A few dressed operators in place of all of T1 and T2: 7 electrons in 6 orbitals of the radical [CH2]N=CC=C with its C4–C5 bond stretched to 1.90 Å

The radical C₄H₆N (SMILES [CH2]N=CC=C, with its heavy atoms numbered from the left), with its C4–C5 bond stretched from 1.35 to 1.90 Å. Bond lengths in Å: C3–C4 1.41; C3–H8 1.08. We keep 7 electrons in 6 atom-centred combinations of ROHF/6-31G orbitals of the doublet, and freeze the other 30. They are 1 = sp(C3→H8), 2 = s(H8), 3 = sp(N), 4 = p(C3), 5 = p(C4), 6 = p(C5).

H = Σ h_pq E_pq + ½ Σ (pq|rs)(E_pq E_rs − δ_qr E_ps), where E_pq = a_p†a_q + b_p†b_q, and a and b annihilate up and down electrons. Our bounds are for this finite model, defined by these rounded integrals, with h_pq = h_qp, (pq|rs) = (qp|rs) = (rs|pq) and all others zero. Repulsion integrals under 2 were replaced by their mean field. All energies are in millihartree.
h11 = −2656, h22 = −2090, h33 = −2397, h44 = −2415, h55 = −1852, h66 = −1386, h12 = −425, h13 = −49, h14 = −20, h15 = 5, h23 = 10, h24 = −13, h25 = 6, h34 = −70, h35 = 3, h45 = −91, h46 = −5, h56 = −49
(11|11) = 824, (11|22) = 501, (11|33) = 316, (11|44) = 611, (11|55) = 305, (11|66) = 175, (22|22) = 817, (22|33) = 242, (22|44) = 373, (22|55) = 224, (22|66) = 166, (33|33) = 753, (33|44) = 316, (33|55) = 205, (33|66) = 120, (44|44) = 597, (44|55) = 316, (44|66) = 171, (55|55) = 582, (55|66) = 248, (66|66) = 565
(12|12) = 14, (13|13) = 2, (14|14) = 69, (24|24) = 4, (34|34) = 2, (35|35) = 2, (45|45) = 5, (56|56) = 2
(11|13) = −13, (11|14) = 5, (11|15) = 2, (11|23) = −3, (11|34) = −5, (11|35) = 2, (11|45) = −21, (11|46) = 5, (11|56) = −2, (22|12) = 23, (22|13) = −7, (22|14) = 5, (22|23) = −6, (22|24) = 3, (22|25) = 2, (22|34) = −2, (22|45) = −7, (22|46) = 2, (33|12) = −3, (33|13) = −3, (33|14) = 8, (33|15) = −2, (33|23) = 7, (33|24) = 2, (33|25) = −4, (33|34) = −3, (33|35) = 6, (33|45) = −9, (33|56) = −2, (44|12) = −12, (44|13) = −5, (44|14) = 3, (44|23) = −2, (44|24) = −2, (44|34) = −3, (44|35) = 3, (44|45) = −14, (44|46) = 4, (44|56) = −3, (55|12) = −5, (55|14) = 2, (55|23) = −2, (55|34) = −3, (55|35) = 6, (55|45) = −13, (55|46) = 2, (55|56) = −5, (66|45) = −2, (66|46) = 4, (66|56) = −3
(13|14) = −2, (14|15) = −6, (14|24) = 3, (14|34) = −4

Can we bound the energy E of the lowest doublet to within 0.3 with a few well-chosen sums of cubic operators? The variational 2-RDM (two-electron reduced density matrix) lower bound, or bootstrap, is a semidefinite program. Its unknowns are the one- and two-body moments (expectation values), and it minimizes ⟨H⟩ under conditions that the true state meets. The moments that it finds, the minimizer, need not be those of any state. They can be taken real, and averaged over spin rotations. For an open shell, averaging over rotations makes the program smaller but the bound weaker. We start with the sum rules ⟨N⟩ = 7, ⟨E_pq N⟩ = 7⟨E_pq⟩ and ⟨S²⟩ = ¾, and with ⟨O†O⟩ ≥ 0 for every O that removes two electrons (the P condition), adds two (Q) or moves one (G). The three-index conditions T1 and T2 are large, so we impose them only on a few chosen operators, such as eigenvectors of their matrices at the current minimizer. Each can give a separate inequality, or a row of a small matrix, which covers their combinations too. At each step we try further conditions, shortlist them by their results, and from that list keep the cheapest that meets the target, or else the cheapest that gains at least nine tenths as much as the best.

For orbital 1, say, α1 = a1†a1, β1 = b1†b1, α1′ = 1 − α1, n1 = E11, q1 = n1 − 1, and S1 is its spin. A configuration lists the number of electrons in each orbital. The upper bound comes from a trial state, here the lowest doublet eigenvector, at −9952.883. Its main configurations, with their weights rounded down, are 112111 37.4%, 202111 17.6%, 022111 9.4%, 112021 8.5%, 112201 7.2%, 202021 4.8%. Numbers are computed in floating point unless they are called proved. Proved bounds are rounded outwards. Unproved energies and gains can be off by 1 in their last digit, as we round them so that they add up. Working uses the printed numbers, an expectation value given without working uses the unrounded moments, and a 0 may be a small number rounded.

Step 1. P, Q and G give −9955.610, which leaves a gap of 2.727. We show a few of the moments, rounded, in units of 10⁻⁴. We mostly pick ones that differ a lot from the trial state's, or that a test below depends on.
moment | meaning | trial state | minimizer
S1·S2 | spin correlation of sp(C3→H8) and s(H8) | −4290 | −4335
S1·S4 | spin correlation of sp(C3→H8) and p(C3) | 185 | 259
S2·S6 | spin correlation of s(H8) and p(C5) | −19 | 57
S4·S6 | spin correlation of p(C3) and p(C5) | 422 | 602
S5·S6 | spin correlation of p(C4) and p(C5) | −492 | −792
E65 | an electron from p(C4) to p(C5) | 1770 | 1940
E41² | a pair from sp(C3→H8) to p(C3) | −76 | −107
Against the trial state, the minimizer changes the terms of H that move no electrons by −3.92. Among the others, it saves most on moving an electron from p(C4) to p(C5) (−2.13).

Erdahl's T1 condition is ⟨O†O + OO†⟩ ≥ 0 for any sum O of products of three annihilators. The three-body terms cancel. T2 is like T1, but for products of a creator followed by two annihilators.
We count one eigenvector for each spin multiplet, and mark the quartets with a star. T1's lowest eigenvalues are −65, −51, −35, −29, −27*, −24, −23, −21. T2's lowest eigenvalues are −70, −68, −67, −61, −56*, −55, −49, −44. The lowest eigenvector of T2 begins 0.43 a4†b6a6 − 0.30 a5†b6a6 − 0.27 a5†a6b5 − 0.27 a4†a6b4 − 0.24 a4†b5a5. These terms carry 48% of its weight, and on their own give ⟨O†O + OO†⟩ = 154, so the small terms are what makes it negative.

To find the numbered tests, we scan thousands of simple three-index inequalities at the minimizer, and pick a few that it breaks, favouring short ones with a large estimated gain.

(1) This tests the amplitude for moving an electron from sp(N) to s(H8) with the T2 operators u = b1†a1a2, v = b1†a1a3 and w = b4†a2a4, writing (u,v) for ⟨u†v + vu†⟩.
(u,u) = ⟨α1β1′α2 + α1′β1α2′⟩ = ⟨β1 − α1β1 + α1α2 − β1α2⟩ = 5675 − 2773 + 37 − 2927 = 12
(v,v) = ⟨α1β1′α3 + α1′β1α3′⟩ = ⟨α1 − α1β1 − α1α3′ + β1α3′⟩ = 5675 − 2773 − 164 + 156 = 2894
(w,w) = ⟨α2α4β4′ + α2′α4′β4⟩ = ⟨β4 + α2α4 − α2β4 − α4β4⟩ = 4982 + 2150 − 2323 − 1536 = 3273
(u,v) = ⟨a2†a3α1 − a2†a3β1⟩ = −426 − (−247) = −179
(u,w) = ⟨a1†b4†b1a4⟩ = −173
(v,w) = 0
For O = 18u + v + w, (O,O) = 324(12) + 2894 + 3273 + 36(−179) + 36(−173) + 2(0) = −2617, which is impossible. The trial state gives 1917. Mixing in 2617/4534 ≈ 58% of the trial state would repair it, so alone it can close at most that much of the gap.

T2′ extends T2 by letting each of its two squares add its own single annihilators, on any of the same orbitals, to O. Three sets in braces give the orbitals for each of O's three factors.
A condition's cost is its number of Lagrange multipliers: one for an equation or inequality, and r(r + 1)/2 for each spin block with r rows, which makes 2034 for P, Q and G. Its gain is the rise in the bound when we add it and solve again.
To search for good orbitals for a type of condition, we estimate the gains of many choices, solve with up to three of the most promising, and list the best. Other candidates may just take the orbitals of a numbered test. In all we solve with 13 conditions, and list 11.
condition | cost | gain
lowest T1 eigenvector | 1 | 0.122
lowest T2 eigenvector | 1 | 0.202
(1) alone | 1 | 0.261
6 lowest T1 eigenvectors as separate inequalities | 6 | 0.648
6 lowest T2 eigenvectors as separate inequalities | 6 | 0.365
12 lowest T1 eigenvectors as separate inequalities | 12 | 0.696
12 lowest T2 eigenvectors as separate inequalities | 12 | 0.695
6 lowest T1 eigenvectors as one matrix | 16 | 0.854
6 lowest T2 eigenvectors as one matrix | 16 | 0.426
T1 on {2,4}{2,4}{1,2,3} | 58 | 0.567
T2′ on the commutators [H, a_p] | 171 | 0.000
We keep the 6 lowest T1 eigenvectors as one matrix, and the gap falls to 1.873.

Step 2.
moment | meaning | trial state | minimizer
q1q4 | excess electrons in sp(C3→H8) times excess electrons in p(C3) | −226 | −274
S2·S4 | spin correlation of s(H8) and p(C3) | −198 | −257
S4·S6 | spin correlation of p(C3) and p(C5) | 422 | 678
S5·S6 | spin correlation of p(C4) and p(C5) | −492 | −794
E65 | an electron from p(C4) to p(C5) | 1770 | 1918

T1's lowest eigenvalues are −49, −27, −18, −16, −15, −13, −12, −10*. T2's lowest eigenvalues are −67, −52, −44, −34, −33, −30, −28, −28. The lowest eigenvector of T2 begins 0.40 a4†a6b4 + 0.31 a5†a6b5 − 0.29 a4†a6b5 − 0.28 a5†a6b4 + 0.25 a4†b4a4. These terms carry 48% of its weight, and on their own give ⟨O†O + OO†⟩ = 522.

(2) This tests the amplitude for moving an electron from sp(N) to sp(C3→H8) with the T1 operators u = a1a2a4 and v = a2a3a4.
(u,u) = ⟨α1α2α4 + α1′α2′α4′⟩ = ⟨1 − α1 − α2 − α4 + α1α2 + α1α4 + α2α4⟩ = 12
(v,v) = ⟨α2α3α4 + α2′α3′α4′⟩ = ⟨α3′ − α2α3′ + α2α4 − α3′α4⟩ = 2033
(u,v) = ⟨a1†a3 − a1†a3α2 − a1†a3α4⟩ = −182
For O = 11u + v, (O,O) = 121(12) + 2033 + 22(−182) = −519, which is impossible. The trial state gives 17.9.

condition | cost | gain
lowest T2 eigenvector | 1 | 0.087
(2) alone | 1 | 0.074
6 lowest T1 eigenvectors as separate inequalities | 6 | 0.238
6 lowest T2 eigenvectors as separate inequalities | 6 | 0.188
12 lowest T2 eigenvectors as separate inequalities | 12 | 0.298
6 lowest T1 eigenvectors as one matrix | 21 | 0.428
6 lowest T2 eigenvectors as one matrix | 21 | 0.353
12 lowest T1 eigenvectors as one matrix | 67 | 0.575
6 lowest T1 eigenvectors in one matrix with those kept | 67 | 0.608
T2 on {1,2,3}†{4}{1,2} | 99 | 0.082
We keep the 6 lowest T1 eigenvectors in one matrix with those kept, and the gap falls to 1.265.

Step 3.
moment | meaning | trial state | minimizer
q1q4 | excess electrons in sp(C3→H8) times excess electrons in p(C3) | −226 | −265
S1·S2 | spin correlation of sp(C3→H8) and s(H8) | −4290 | −4303
S4·S6 | spin correlation of p(C3) and p(C5) | 422 | 506
S5·S6 | spin correlation of p(C4) and p(C5) | −492 | −579
E65 | an electron from p(C4) to p(C5) | 1770 | 1802

T1's lowest eigenvalues are −24, −9.9, −8.3, −7.6, −7.5, −6.5, −6.0*, −5.4. T2's lowest eigenvalues are −32, −30, −26, −16, −16, −14, −14, −14. The lowest eigenvector of T2 begins 0.48 a4†a6b4 + 0.39 a5†a6b5 + 0.29 b4†b6b4 − 0.24 a2†b6a6 + 0.24 b5†b6b5. These terms carry 58% of its weight, and on their own give ⟨O†O + OO†⟩ = 839.

(3) This tests the amplitude for moving an electron from sp(N) to sp(C3→H8) with the T1 operators u = a1a2a4, v = a1a2a5 and w = a2a3a4.
(u,u) = ⟨α1α2α4 + α1′α2′α4′⟩ = ⟨1 − α1 − α2 − α4 + α1α2 + α1α4 + α2α4⟩ = 14
(v,v) = ⟨α1α2α5 + α1′α2′α5′⟩ = ⟨1 − α1 − α2 − α5 + α1α2 + α1α5 + α2α5⟩ = 16
(w,w) = ⟨α2α3α4 + α2′α3′α4′⟩ = ⟨α3′ − α2α3′ + α2α4 − α3′α4⟩ = 2048
(u,v) = ⟨−a5†a4 + a5†a4α1 + a5†a4α2⟩ = 15
(u,w) = ⟨a1†a3 − a1†a3α2 − a1†a3α4⟩ = −184
(v,w) = ⟨−a1†a5†a4a3⟩ = −173
For O = 10u + 2v + w, (O,O) = 100(14) + 4(16) + 2048 + 40(15) + 20(−184) + 4(−173) = −260, which is impossible. The trial state gives 33.

Eigenvectors halfway to the trial state are taken at the mean of its moments and the minimizer's.
condition | cost | gain
(3) alone | 1 | 0.024
6 lowest T1 eigenvectors as separate inequalities | 6 | 0.097
6 lowest T2 eigenvectors as separate inequalities | 6 | 0.105
12 lowest T1 eigenvectors as separate inequalities | 12 | 0.143
6 lowest T1 eigenvectors as one matrix | 21 | 0.137
6 lowest T2 eigenvectors as one matrix | 21 | 0.149
6 lowest T2 eigenvectors halfway to the trial state as one matrix | 21 | 0.220
T2 on {2,4,5,6}†{1}{2} | 46 | 0.001
12 lowest T2 eigenvectors as one matrix | 67 | 0.202
6 lowest T1 eigenvectors in one matrix with those kept | 154 | 0.244
We keep the 6 lowest T2 eigenvectors halfway to the trial state as one matrix, and the gap falls to 1.045.

Step 4.
moment | meaning | trial state | minimizer
q1q4 | excess electrons in sp(C3→H8) times excess electrons in p(C3) | −226 | −250
S1·S6 | spin correlation of sp(C3→H8) and p(C5) | 21 | 5
S2·S4 | spin correlation of s(H8) and p(C3) | −198 | −222
S2·S6 | spin correlation of s(H8) and p(C5) | −19 | −2
E65 | an electron from p(C4) to p(C5) | 1770 | 1796
Against the trial state, the minimizer changes the terms of H that move no electrons by −0.73. Among the others, it saves most on moving an electron from p(C4) to p(C5) (−0.32), then an electron from sp(N) to p(C3) (−0.23), then a pair from sp(C3→H8) to p(C3) (−0.16).

T1's lowest eigenvalues are −19, −7.5, −6.7*, −6.3, −5.7, −5.4, −4.4, −4.3. T2's lowest eigenvalues are −26, −21, −17, −13, −12, −11*, −11, −10. The lowest eigenvector of T2 begins 0.30 b6†b5b4 − 0.26 a4†a6b5 + 0.25 a4†a6b4 − 0.25 a5†a6b4 + 0.20 a5†a6b5. These terms carry 32% of its weight, and on their own give ⟨O†O + OO†⟩ = 86.

(4) This tests the amplitude for moving an electron from sp(N) to sp(C3→H8) with the T1 operators u = a1a2a4, v = a1a2a5 and w = a2a3a4.
(u,u) = ⟨α1α2α4 + α1′α2′α4′⟩ = ⟨1 − α1 − α2 − α4 + α1α2 + α1α4 + α2α4⟩ = 13
(v,v) = ⟨α1α2α5 + α1′α2′α5′⟩ = ⟨1 − α1 − α2 − α5 + α1α2 + α1α5 + α2α5⟩ = 15
(w,w) = ⟨α2α3α4 + α2′α3′α4′⟩ = ⟨α3′ − α2α3′ + α2α4 − α3′α4⟩ = 2043
(u,v) = ⟨−a5†a4 + a5†a4α1 + a5†a4α2⟩ = 16
(u,w) = ⟨a1†a3 − a1†a3α2 − a1†a3α4⟩ = −182
(v,w) = ⟨−a1†a5†a4a3⟩ = −174
For O = 14u − 3v + w, (O,O) = 196(13) + 9(15) + 2043 − 84(16) + 28(−182) − 6(−174) = −670, which is impossible. The trial state gives 69.

condition | cost | gain
(4) alone | 1 | 0.045
6 lowest T1 eigenvectors as separate inequalities | 6 | 0.131
6 lowest T2 eigenvectors as separate inequalities | 6 | 0.133
12 lowest T1 eigenvectors as separate inequalities | 12 | 0.153
12 lowest T2 eigenvectors as separate inequalities | 12 | 0.173
6 lowest T1 eigenvectors as one matrix | 16 | 0.154
6 lowest T2 eigenvectors as one matrix | 16 | 0.168
T2 on {1,4,5,6}†{1}{2} | 46 | 0.007
6 lowest T2 eigenvectors in one matrix with those kept | 67 | 0.204
6 lowest T1 eigenvectors in one matrix with those kept | 139 | 0.265
We keep the 6 lowest T1 eigenvectors in one matrix with those kept, and the gap falls to 0.780.

Step 5.
moment | meaning | trial state | minimizer
S1·S2 | spin correlation of sp(C3→H8) and s(H8) | −4290 | −4300
S1·S5 | spin correlation of sp(C3→H8) and p(C4) | −189 | −202
S1·S6 | spin correlation of sp(C3→H8) and p(C5) | 21 | 2
S2·S6 | spin correlation of s(H8) and p(C5) | −19 | −1
E43 | an electron from sp(N) to p(C3) | 2166 | 2183

T1's lowest eigenvalues are −10, −6.9, −5.0, −4.3, −3.9*, −3.5*, −3.2, −2.9. T2's lowest eigenvalues are −16, −14, −11, −9.5, −8.6, −8.5*, −8.3, −7.7. The lowest eigenvector of T2 begins 0.31 a2†a6b2 + 0.24 a1†a6b1 − 0.24 a2†a6b1 + 0.24 a4†a6b4 − 0.24 a1†a6b2. These terms carry 33% of its weight, and on their own give ⟨O†O + OO†⟩ = 191.

(5) This tests the amplitude for moving an electron from sp(N) to sp(C3→H8) with the T1 operators u = a1a2a5 and v = a2a3a5.
(u,u) = ⟨α1α2α5 + α1′α2′α5′⟩ = ⟨1 − α1 − α2 − α5 + α1α2 + α1α5 + α2α5⟩ = 15
(v,v) = ⟨α2α3α5 + α2′α3′α5′⟩ = ⟨α3′ − α2α3′ + α2α5 − α3′α5⟩ = 2178
(u,v) = ⟨a1†a3 − a1†a3α2 − a1†a3α5⟩ = −194
For O = 11u + v, (O,O) = 121(15) + 2178 + 22(−194) = −275, which is impossible. The trial state gives 65.

condition | cost | gain
lowest T1 eigenvector | 1 | 0.017
(5) with any coefficients | 3 | 0.018
6 lowest T1 eigenvectors as separate inequalities | 6 | 0.073
6 lowest T2 eigenvectors as separate inequalities | 6 | 0.094
6 lowest T1 eigenvectors as one matrix | 13 | 0.116
6 lowest T2 eigenvectors as one matrix | 16 | 0.110
6 lowest T2 eigenvectors halfway to the trial state as one matrix | 16 | 0.181
6 lowest T2 eigenvectors in one matrix with those kept | 67 | 0.131
6 lowest T1 eigenvectors in one matrix with those kept | 220 | 0.202
We keep the 6 lowest T1 eigenvectors in one matrix with those kept, and the gap falls to 0.578.

Step 6. The unit is now 10⁻⁵.
moment | meaning | trial state | minimizer
q1q4 | excess electrons in sp(C3→H8) times excess electrons in p(C3) | −2264 | −2388
S1·S2 | spin correlation of sp(C3→H8) and s(H8) | −42896 | −43003
S1·S6 | spin correlation of sp(C3→H8) and p(C5) | 210 | −46
S2·S6 | spin correlation of s(H8) and p(C5) | −193 | 85
E43 | an electron from sp(N) to p(C3) | 21664 | 21788

T1's lowest eigenvalues are −40, −34, −24, −23, −21, −20*, −18, −15. T2's lowest eigenvalues are −85, −72, −66, −60, −58, −50, −49, −42*. The lowest eigenvector of T2 begins 0.39 b6†b5b4 − 0.36 a5†b4a4 − 0.21 b5†b5b4 + 0.20 a6†b5a4 + 0.20 a1†b4a4. These terms carry 41% of its weight, and on their own give ⟨O†O + OO†⟩ = 5360.

(6) This tests the amplitude for moving an electron from sp(N) to sp(C3→H8) with the T1 operators u = a1a2a4, v = a1a2a6 and w = a2a3a4.
(u,u) = ⟨α1α2α4 + α1′α2′α4′⟩ = ⟨1 − α1 − α2 − α4 + α1α2 + α1α4 + α2α4⟩ = 162
(v,v) = ⟨α1α2α6 + α1′α2′α6′⟩ = ⟨1 − α1 − α2 − α6 + α1α2 + α1α6 + α2α6⟩ = 232
(w,w) = ⟨α2α3α4 + α2′α3′α4′⟩ = ⟨α3′ − α2α3′ + α2α4 − α3′α4⟩ = 20530
(u,v) = ⟨−a6†a4 + a6†a4α1 + a6†a4α2⟩ = −13
(u,w) = ⟨a1†a3 − a1†a3α2 − a1†a3α4⟩ = −1889
(v,w) = ⟨−a1†a6†a4a3⟩ = 14
For O = 11u + v + w, (O,O) = 121(162) + 232 + 20530 + 22(−13) + 22(−1889) + 2(14) = −1452, which is impossible. The trial state gives 465. So alone it can close at most 1452/1917 ≈ 76% of the gap.

condition | cost | gain
lowest T2 eigenvector | 1 | 0.027
(6) alone | 1 | 0.014
6 lowest T1 eigenvectors as separate inequalities | 6 | 0.045
6 lowest T2 eigenvectors as separate inequalities | 6 | 0.059
6 lowest T1 eigenvectors as one matrix | 16 | 0.061
6 lowest T2 eigenvectors as one matrix | 21 | 0.077
12 lowest T1 eigenvectors as one matrix | 58 | 0.093
6 lowest T2 eigenvectors in one matrix with those kept | 78 | 0.104
6 lowest T1 eigenvectors in one matrix with those kept | 340 | 0.111
We keep the 6 lowest T2 eigenvectors in one matrix with those kept, and the gap falls to 0.474.

We stop here, at our limit of six steps.

These six additions cost 541, and fall short of the target. Leaving out each addition in turn would lose 0.000, 0.000, 0.000, 0.000, 0.218 and 0.104. For comparison, P, Q and G would leave 0.297 with all of T1 at a cost of 2695, or 0.026 with all of T2′ at a cost of 30201.

For the member of the multiplet with Sz = S, which S₊ annihilates, instead of the average over rotations, P, Q and G alone would cost 5772 and leave an energy gap of 1.831.

For the conditions that we kept, the Lagrange multipliers write H as a constant plus terms with nonnegative expectation values (a sum-of-squares certificate, too long to print). Rounding them and the trial state, checking in exact arithmetic and rounding the result outwards proves −9953.357 ≤ E ≤ −9952.882.
Evaluating the certificate in the trial state shows where the remaining gap is, rounded so as to add up: 0.014 in P, 0.032 in Q, 0.161 in G, 0.023 in step 4's addition, 0.153 in step 5's addition and 0.091 in step 6's addition. The other conditions have under 0.001 each.